An electron in a plane with charges 2 and −1 at a separation of 0.8: a short moment bootstrap, with its complete proof

An electron moves in the xz plane around two fixed point charges on the z axis: A, of charge 2, at z = −0.4, and B, of charge −1, at z = 0.4. Its distances are a from A and b from B. E is the ground-state energy. In atomic units, without the constant Coulomb energy between A and B,
  H = −∇²/2 + V, with V = 1/b − 2/a.
A large variational calculation gives E ≈ −6.71227 (computed), and the continuum starts at 0. The task is to bound E from below without a basis set, by a proof that can be checked by hand.

The configurations are |a − b| ≤ 0.8 ≤ a + b. Let c = (a² + b² − 0.64)/(2ab), the cosine of the angle between the directions to A and B. The lowest state is unique and has no nodes, so it is a function of a and b. With Δ = ∇²,
  |∇a|² = 1, |∇b|² = 1, ∇a·∇b = c, Δa = 1/a, Δb = 1/b.

Let ψ be the lowest state, ⟨X⟩ the mean of X with weight |ψ|², and g = ∇ ln ψ. For any function f, ⟨f(H − E)⟩ = 0, which after integrating by parts reads
  ⟨f|g|²/2 + f(V − E) − Δf/4⟩ = 0.
For any vector field Y, integrating by parts gives
  ⟨Y·g + div Y/2⟩ = 0,
where div(h∇v) = ∇h·∇v + hΔv. Here Y and ∇f must stay bounded near the charges, have no jumps, and grow at most like a power, so that no boundary term is left. The bootstrap keeps a few of these identities, forgets that they come from a wave function, and allows any probability distribution of the configuration and of g that satisfies them. The bound is the lowest energy of any allowed distribution. An identity that this distribution already satisfies can't improve it alone. One that it violates may not either, if other distributions tie with it. To prove a bound, add the identities with multipliers, so that f and Y become sums. Completing the square in g gives
  ⟨f(V − E) − Δf/4 + div Y/2 − |Y|²/(2f)⟩ ≤ 0, provided that f ≥ 0.
So if the function in these brackets is nowhere negative with E₀ in place of E, then (E − E₀)⟨f⟩ ≥ 0, and E ≥ E₀. “Proved” means that this was verified rigorously for all configurations by Bernstein subdivision. Proved bounds are rounded outwards. Limits are for ε → 0⁺, and a vanishing probability can still add to a mean that is large there. The distributions are rounded, so they meet even the kept identities only to within about 3% of their terms.

Each round scans a list of 18 simple identities for single additions, taking each f with its matching Y. It also looks for groups, by adding all the identities up to some degree and, if they gain, dropping the least useful in turn. It sets aside additions that gain too little, are numerically doubtful, or would bring more than 6 new identities or 11 in all. Of the rest it keeps the one with the largest estimate of ln(old gap/new gap)/(n + 1), even if another has a better bound. Here n is the number of identities added, and the gap is to the computed E. Any other additions shown are picked afterwards, and only if their bounds are worse and don't nearly tie. The tests on the distributions also come afterwards, and play no part in the choice.

Start with (1), (2) and (3):
  (1) f = 1: ⟨|g|²⟩/2 + ⟨1/b⟩ − 2⟨1/a⟩ − E = 0.
  (2) Y = ∇a: ⟨∇a·g⟩ + ⟨1/a⟩/2 = 0.
  (3) Y = ∇b: ⟨∇b·g⟩ + ⟨1/b⟩/2 = 0.
With f = 1 and Y = 4.016∇a − 0.17∇b, E ≥ −7.4 is proved.
The allowed distribution with the lowest energy is about this one (computed), which no wave function has:
  probability 0.56 at a = 1/ε, b = 1/ε + 0.8 (far away, on the axis, on the side of A), with g = −4.02∇a + 0.17∇b
  probability 0.44 at a = 0.055, b = 0.745 (between A and B, on the side of A), with g = −4.02∇a + 0.17∇b

Round 1. Some of the candidate identities, tested on this distribution with E = −7.4:
  (4) f = a²: ⟨a²|g|²⟩/2 − 1 + ⟨a²/b⟩ − 2⟨a⟩ − E⟨a²⟩ = 0.
    Here the left side tends to +∞.
  (5) Y = a²∇a: ⟨a²∇a·g⟩ + 3⟨a⟩/2 = 0.
    Here the left side tends to −∞.
  (6) Y = a²∇b: ⟨a²∇b·g⟩ + ⟨a²/b⟩/2 + ⟨ac⟩ = 0.
    Here the left side tends to −∞.
  (7) f = b: ⟨b|g|²⟩/2 − ⟨1/b⟩/4 + 1 − 2⟨b/a⟩ − E⟨b⟩ = 0.
    Here the left side tends to +∞.
  (8) f = b²: ⟨b²|g|²⟩/2 − 1 − 2⟨b²/a⟩ + ⟨b⟩ − E⟨b²⟩ = 0.
    Here the left side tends to +∞.
  (9) Y = b²∇a: ⟨b²∇a·g⟩ + ⟨b²/a⟩/2 + ⟨bc⟩ = 0.
    Here the left side tends to −∞.
  (10) Y = b²∇b: ⟨b²∇b·g⟩ + 3⟨b⟩/2 = 0.
    Here the left side tends to −∞.
Adding identities to those kept so far would give (computed):
  (4), (5) and (6): E ≥ −6.85
  (7): E ≥ −6.79
  (8), (9) and (10): E ≥ −6.81
Keep (7). The optimum is near f = 1 + 0.0866b and Y = 4.28∇a − 0.0487∇b.
The search goes on, and adds identities in three more rounds. A short proof is then sought for each round in turn, from the last back, and this is the latest round that gives one. The best bound proved along the way, by Bernstein subdivision, is E ≥ −6.74, with f = 1 − 0.089a + 0.069b + 0.066ab and Y = (4.2034 − 0.07ab)∇a + (−0.1366 − 0.37a + 0.162b + 0.4ab − 0.09b²)∇b.

No short proof is found for E₀ = −6.8, so settle for E₀ = −6.82. Try larger and larger scales for the multipliers, rounding them to whole numbers one at a time and optimizing the rest again. The shortest proof found has f = 45 + 4b and Y = 193∇a − 2∇b. Then
  Δf = 4/b
  div Y = 193/a − 2/b
  |Y|² = 37253 − 772c
  U = f(V − E₀) − Δf/4 + div Y/2 = 6.5/a + 43/b + 310.9 − 8b/a + 27.28b
No term of f is negative, so it remains to show that 2fU ≥ |Y|². Multiply by D = 25ab, which is positive:
  2DU = 2150a + 325b + 15545ab − 400b² + 1364ab²
  D|Y|² = 6176 − 9650a² + 931325ab − 9650b²
  N = D(2fU − |Y|²) = −6176 + 96750a + 14625b + 9650a² − 223200ab − 7050b² + 123560ab² − 1600b³ + 5456ab³
Put a = 4v/5 + w and b = 4/5 − 4v/5 + w, with 0 ≤ v ≤ 1 and w ≥ 0. Then
  N = 192.8 − 168.9024v + 334.872w + 8824.6272v² + 32864vw − 16268.48w² + 70786.2528v³ − 90530.816v²w − 105483.52vw² + 135054.4w³ − 2234.7776v⁴ + 5586.944v³w − 8729.6vw³ + 5456w⁴
Rounding each coefficient down gives N ≥ 10Q, where
  Q = 19 − 17v + 33w + 880v² + 3200vw − 1700w² + 7000v³ − 9100v²w − 11000vw² + 13000w³ − 230v⁴ + 550v³w − 880vw³ + 540w⁴
    Its terms come closest to cancelling near v = 1, w = 0.91, so try simple squares, including some that are small there, and choose among them by linear programming:
    = 10(700v + 25vw + 54w²)(w − v)² + 133w(7w − 6v)² + 714vw(2 − 3w)² + 5(1 − 6w)²(1 − v)(5 + 72w)/2 + 2(1 − v)(3 + 115v² + 5w² + 115v³ + 20vw²) + 1/2 + 3v/2 + 3w + 650v² + 374vw + 112v²w + 3w³ + 300v³w + 4vw³
In the final forms, every term is a product of squares and of factors that are nonnegative in the allowed ranges, so N ≥ 0 everywhere, and E ≥ −6.82.